Cluster expansion of a lattice gas on the triangular bilayer: how to share the energy among clusters

The infinite triangular bilayer consists of the integer points (x, y, z) with z = 0 or 1, with metric R² = x² + xy + y² + z². Each site has an occupation n = 0 or 1, and H = Σ V nᵢnⱼ + Σ W nᵢnⱼnₖ − Σ μ nᵢ, counting each pair once, with couplings labelled by symmetry class. W₁ acts on every image of the equilateral triangle (0,0,0), (1,0,0), (0,1,0) (2 per site). W₂ acts on every image of the right triangle (0,0,0), (1,0,0), (0,0,1) (6 per site).

class | R² | example | pairs per site
1 | 1 | (0,0,0) to (1,0,0), Δz = 0 | 3
1′ | 1 | (0,0,0) to (0,0,1), Δz = ±1 | 1/2
2 | 2 | (0,0,0) to (1,0,1) | 3

Bound the ground-state energy per site, E₀, for (V₁, V₁′, V₂, W₁, W₂, μ) = (6, 3, 2, −2, −1, 3), (4, 2, −1, −1, 1, 27) and (8, 1, −2, 3, −2, 15).

With spatial averages θ = ⟨n⟩, P = ⟨nᵢnⱼ⟩ and T = ⟨nᵢnⱼnₖ⟩, the energy per site is E = 3V₁P₁ + (1/2)V₁′P₁′ + 3V₂P₂ + 2W₁T₁ + 6W₂T₂ − μθ. If a cluster's energy ε averages to E over its symmetry images, then E₀ ≥ min ε. Equal shares divide each coefficient by the number of such terms in the cluster. Optimized shares, from a linear program, move weight between terms that are congruent under the lattice's symmetries. Consistent marginals also allow differences of congruent products that are not in H, which average to zero too. Every bound is checked exactly on all states. The clusters need not be nested, and a site's letter also stands for its value.

sites | cluster | terms in θ, P₁, P₁′, P₂, T₁, T₂ | states up to symmetry
6 | a (0,0,0), b (1,0,0), c (0,1,0), d (0,0,1), e (1,0,1), f (0,1,1) | 6, 6, 3, 6, 2, 12 | 13
8 | a (0,−1,0), b (1,−1,0), c (−1,0,0), d (0,0,0), e (1,0,0), f (−1,1,0), g (0,1,0), k (0,0,1) | 8, 12, 1, 6, 6, 6 | 52
10 | a (0,0,0), b (1,0,0), c (2,0,0), d (0,1,0), e (1,1,0), f (0,0,1), g (1,0,1), k (2,0,1), l (0,1,1), m (1,1,1) | 10, 14, 5, 14, 6, 28 | 288
14 | a (1,0,0), b (2,0,0), c (0,1,0), d (1,1,0), e (2,1,0), f (0,2,0), g (1,2,0), k (1,0,1), l (2,0,1), m (0,1,1), o (1,1,1), p (2,1,1), r (0,2,1), s (1,2,1) | 14, 24, 7, 24, 12, 48 | 904

The 6-site cluster can be checked by hand. The table below lists its states up to symmetry, with their sums of the terms in θ, P₁, P₁′, P₂, T₁, T₂, and their energies.
For (6, 3, 2, −2, −1, 3), equal shares for (θ, P₁, P₁′, P₂, T₁, T₂) are (−1/2, 3, 1/2, 1, −2, −1/2), which gives ε₁ ≥ −1/2.
For (4, 2, −1, −1, 1, 27), equal shares are (−9/2, 2, 1/3, −1/2, −1, 1/2), which gives ε₂ ≥ −85/6.
For (8, 1, −2, 3, −2, 15), equal shares are (−5/2, 4, 1/6, −1, 3, −1), which gives ε₃ ≥ −23/3.

abcdef | sums of its terms | 2ε₁ | 6ε₂ | 6ε₃
000000 | 0, 0, 0, 0, 0, 0 | 0 | 0 | 0
000001 | 1, 0, 0, 0, 0, 0 | −1 | −27 | −15
000011 | 2, 1, 0, 0, 0, 0 | 4 | −42 | −6
000111 | 3, 3, 0, 0, 1, 0 | 11 | −51 | 45
001001 | 2, 0, 1, 0, 0, 0 | −1 | −52 | −29
001010 | 2, 0, 0, 1, 0, 0 | 0 | −57 | −36
001011 | 3, 1, 1, 1, 0, 1 | 5 | −67 | −32
001110 | 3, 1, 0, 2, 0, 0 | 7 | −75 | −33
001111 | 4, 3, 1, 2, 1, 2 | 13 | −76 | 7
011011 | 4, 2, 2, 2, 0, 4 | 10 | −74 | −46
011101 | 4, 2, 1, 3, 0, 2 | 13 | −85 | −41
011111 | 5, 4, 2, 4, 1, 6 | 19 | −83 | −19
111111 | 6, 6, 3, 6, 2, 12 | 25 | −78 | −15

For (6, 3, 2, −2, −1, 3), take particles only where x − y ≡ 0 mod 3 (6-site cell). Its moments (θ, P₁, P₁′, P₂, T₁, T₂) are (1/3, 0, 1/3, 0, 0, 0), so E₀ ≤ −1/2. The table gives a lowest state of each cluster under equal shares, and its lower bounds. Gaps, in brackets, are relative to the ordering energy (a uniformly random configuration’s energy minus this one’s), 29/8 + 1/2 = 33/8. Consistent marginals gain nothing over optimized shares on these clusters. An entry “same” repeats the bound to its left.

sites | lowest state | equal | optimized
6 | 000001 | −1/2 | same
8 | 01100010 | −9/8 (15%) | −3/4 (6.1%)
10 | 0000000110 | −3/5 (2.4%) | −1/2
14 | 00000000110001 | −9/14 (3.5%) | −1/2

So E₀ = −1/2. On 8 sites equal shares pick 01100010, which, averaged over the cluster's symmetries, gives ⟨a⟩ = 1/2 but ⟨k⟩ = 0, although these are congruent.

For (4, 2, −1, −1, 1, 27), take vacancies only where x − y + z ≡ 0 mod 3 (6-site cell). Its moments are (2/3, 1/3, 1/3, 1/2, 0, 1/6), so E₀ ≤ −85/6. Gaps, in brackets, are relative to the ordering energy, −21/2 + 85/6 = 11/3. Consistent marginals gain nothing over optimized shares on these clusters.

sites | lowest state | equal | optimized
6 | 011101 | −85/6 | same
8 | 11101111 | −165/8 (176%) | −57/4 (2.3%)
10 | 1011111101 | −635/42 (26%) | −85/6
14 | 11101111110111 | −207/14 (17%) | −85/6

So E₀ = −85/6. On 8 sites equal shares pick 11101111, which gives ⟨ad⟩ = 0 but ⟨ab⟩ = 1.

For (8, 1, −2, 3, −2, 15), take vacancies only where x − y ≡ 0 mod 3 (6-site cell). Its moments are (2/3, 1/3, 2/3, 1/3, 0, 1/3), so E₀ ≤ −23/3. Gaps, in brackets, are relative to the ordering energy, −29/8 + 23/3 = 97/24. Consistent marginals gain nothing over optimized shares on these clusters.

sites | lowest state | equal | optimized
6 | 011011 | −23/3 | same
8 | 01110011 | −95/8 (104%) | −23/3
10 | 1011110111 | −316/35 (34%) | −23/3
14 | 11101111110111 | −66/7 (44%) | −23/3

So E₀ = −23/3.

The linear programs for the two largest clusters took 0.1 s on 10 sites and 0.4 s on 14 sites.